Bounds on BHe₂⁷⁺ (line with spacings R and 2R, R = 0.8 bohr) carried over from other molecules

Two electrons move in the continuum around fixed nuclei: B, He(1) and He(2) lie on a line in that order, with spacings R and 2R, where R = 0.8. In atomic units Ĥ = h₁ + h₂ + 1/r₁₂, with h = −∇²/2 − 5/r_B − 2/r_He(1) − 2/r_He(2). Energies omit the nuclear repulsion, 10/0.8 + 4/1.6 + 10/2.4 ≈ 19.167. The point group is C∞v, of whose rotations about the z axis only multiples of 45° are used to sort the states. How well do certified results for other charges and sizes bound the energy E of its lowest singlet and triplet, with no new integral?

Bounds are rounded outwards (lower ones down, upper ones up), with L/κ and its weighted sum rounded down and the cost of missing charge up. Percentages come from the printed numbers.

Let another molecule have the certified lower bound L, and fit on some of these centres when enlarged κ times. Scaling gives κT − ΣZ/r + 1/r₁₂ ≥ L/κ with its charges Z, where T is the kinetic energy. From a library of solved molecules of comparable charge and size, a linear program picks some, with weights w that use no more repulsion than Ĥ has (Σw ≤ 1), and leave a share t = 1 − Σwκ ≥ 0 of T. If charges totalling z are missing once w is rounded down, they and tT are bounded like a hydrogenic atom, which costs z²/t for singlets and 5z²/(8t) for triplets. Then E is at least Σ wL/κ less that cost. Each row names a molecule, its charges and the centres that it is put on, and κ is the first two centres' distance here over that in the molecule (rounded up if irrational).

singlets of diatomics | L | κ | Z at B | Z at He(1) | Z at He(2) | L/κ | w
LiHe³⁺ (3, 2) on B, He(1) | −10.109 | 0.8/1.5 = 8/15 | 3 | 2 | 0 | −18.955 | 0.402
BeLi⁵⁺ (4, 3) on B, He(1) | −18.705 | 0.8/1.25 = 0.64 | 4 | 3 | 0 | −29.227 | 0.111
BLi⁶⁺ (5, 3) on B, He(2) | −24.434 | 2.4/2.5 = 0.96 | 5 | 0 | 3 | −25.453 | 0.099
N₂¹²⁺ (7, 7) on B, He(2) | −57.682 | 2.4/1.5 = 1.6 | 7 | 0 | 7 | −36.052 | 0.243
OC¹²⁺ (8, 6) on B, He(1) | −84.816 | 0.8/0.5 = 1.6 | 8 | 6 | 0 | −53.010 | 0.143
weighted sum |  | 0.99808 | 4.99 | 1.995 | 1.998 | −29.7251 | 0.998

With z = 0.01 + 0.005 + 0.002 and t = 0.00192, E ≥ −29.7251 − 0.1506 = −29.8757.

singlets of up to three centres | L | κ | Z at B | Z at He(1) | Z at He(2) | L/κ | w
BeLiH⁶⁺ (4, 1, 3) on B, He(1), He(2) | −17.704 | 0.8/1 = 0.8 | 4 | 1 | 3 | −22.130 | 0.5
BeHe₂⁶⁺ (4, 2, 2) on B, He(1), He(2) | −19.172 | 0.8/1 = 0.8 | 4 | 2 | 2 | −23.965 | 0.25
OBe¹⁰⁺ (8, 4) on B, He(1) | −75.630 | 0.8/0.5 = 1.6 | 8 | 4 | 0 | −47.269 | 0.25
weighted sum |  | 1 | 5 | 2 | 2 | −28.8735 | 1

No charge is missing, so E ≥ −28.8735. From above, the library's best singlet trial function for this shape, that of BeLiH⁶⁺ (4, 1, 3) on B, He(1), He(2), with κ = 0.8, has T ≤ 13.560, 1/r₁₂ ≤ 2.175 and Σ1/r ≥ 7.330 at B, 2.086 at He(1) and 0.676 at He(2), so E ≤ 13.560/0.8² + (2.175 − 5·7.330 − 2·2.086 − 2·0.676)/0.8 ≤ −28.811.

triplets of diatomics | L | κ | Z at B | Z at He(1) | Z at He(2) | L/κ | w
Be₂⁶⁺ (4, 4) on B, He(1) | −22.842 | 0.8/1 = 0.8 | 4 | 4 | 0 | −28.553 | 0.391
BLi⁶⁺ (5, 3) on B, He(2) | −19.815 | 2.4/2.5 = 0.96 | 5 | 0 | 3 | −20.641 | 0.438
C₂¹⁰⁺ (6, 6) on B, He(1) | −49.728 | 0.8/0.8 = 1 | 6 | 6 | 0 | −49.728 | 0.01
N₂¹²⁺ (7, 7) on B, He(2) | −57.681 | 2.4/1.5 = 1.6 | 7 | 0 | 7 | −36.051 | 0.097
OC¹²⁺ (8, 6) on B, He(1) | −74.797 | 0.8/0.5 = 1.6 | 8 | 6 | 0 | −46.749 | 0.061
weighted sum |  | 0.99608 | 4.981 | 1.99 | 1.993 | −27.0509 | 0.997

With z = 0.019 + 0.01 + 0.007 and t = 0.00392, E ≥ −27.0509 − 0.2067 = −27.2576.

triplets of up to three centres | L | κ | Z at B | Z at He(1) | Z at He(2) | L/κ | w
BeHe₂⁶⁺ (4, 2, 2) on B, He(1), He(2) | −16.109 | 0.8/1 = 0.8 | 4 | 2 | 2 | −20.137 | 1
weighted sum |  | 0.8 | 4 | 2 | 2 | −20.1370 | 1

With z = 1 and t = 0.2, E ≥ −20.1370 − 3.1250 = −23.2620. From above, the library's best triplet trial function for this shape, that of BeHe₂⁶⁺ (4, 2, 2) on B, He(1), He(2), with κ = 0.8, has T ≤ 11.560, 1/r₁₂ ≤ 0.922 and Σ1/r ≥ 5.065 at B, 3.317 at He(1) and 0.846 at He(2), so E ≤ 11.560/0.8² + (0.922 − 5·5.065 − 2·3.317 − 2·0.846)/0.8 ≤ −22.848.

Solving this system directly shows the losses. In brackets is each bound's distance from the direct upper bound, relative to the ionization energy (the ion's ground energy, from a separate trial function, less this level's upper bound: −15.888 + 28.843 = 12.955 for ¹Σ⁺, −15.888 + 22.945 = 7.057 for ³Σ⁺):

spin | direct enclosure | direct, without electron repulsion | carried lower bounds | carried upper bound
singlet | [−28.8433232, −28.8432679] | −31.780 (23%) | −29.8757 (8.0%), −28.8735 (0.23%) | −28.811 (0.25%)
triplet | [−22.945321, −22.945042] | −24.118 (17%) | −27.2576 (61%), −23.2620 (4.5%) | −22.848 (1.4%)

The carried bounds alone put the triplet at least 5.5490 above the singlet.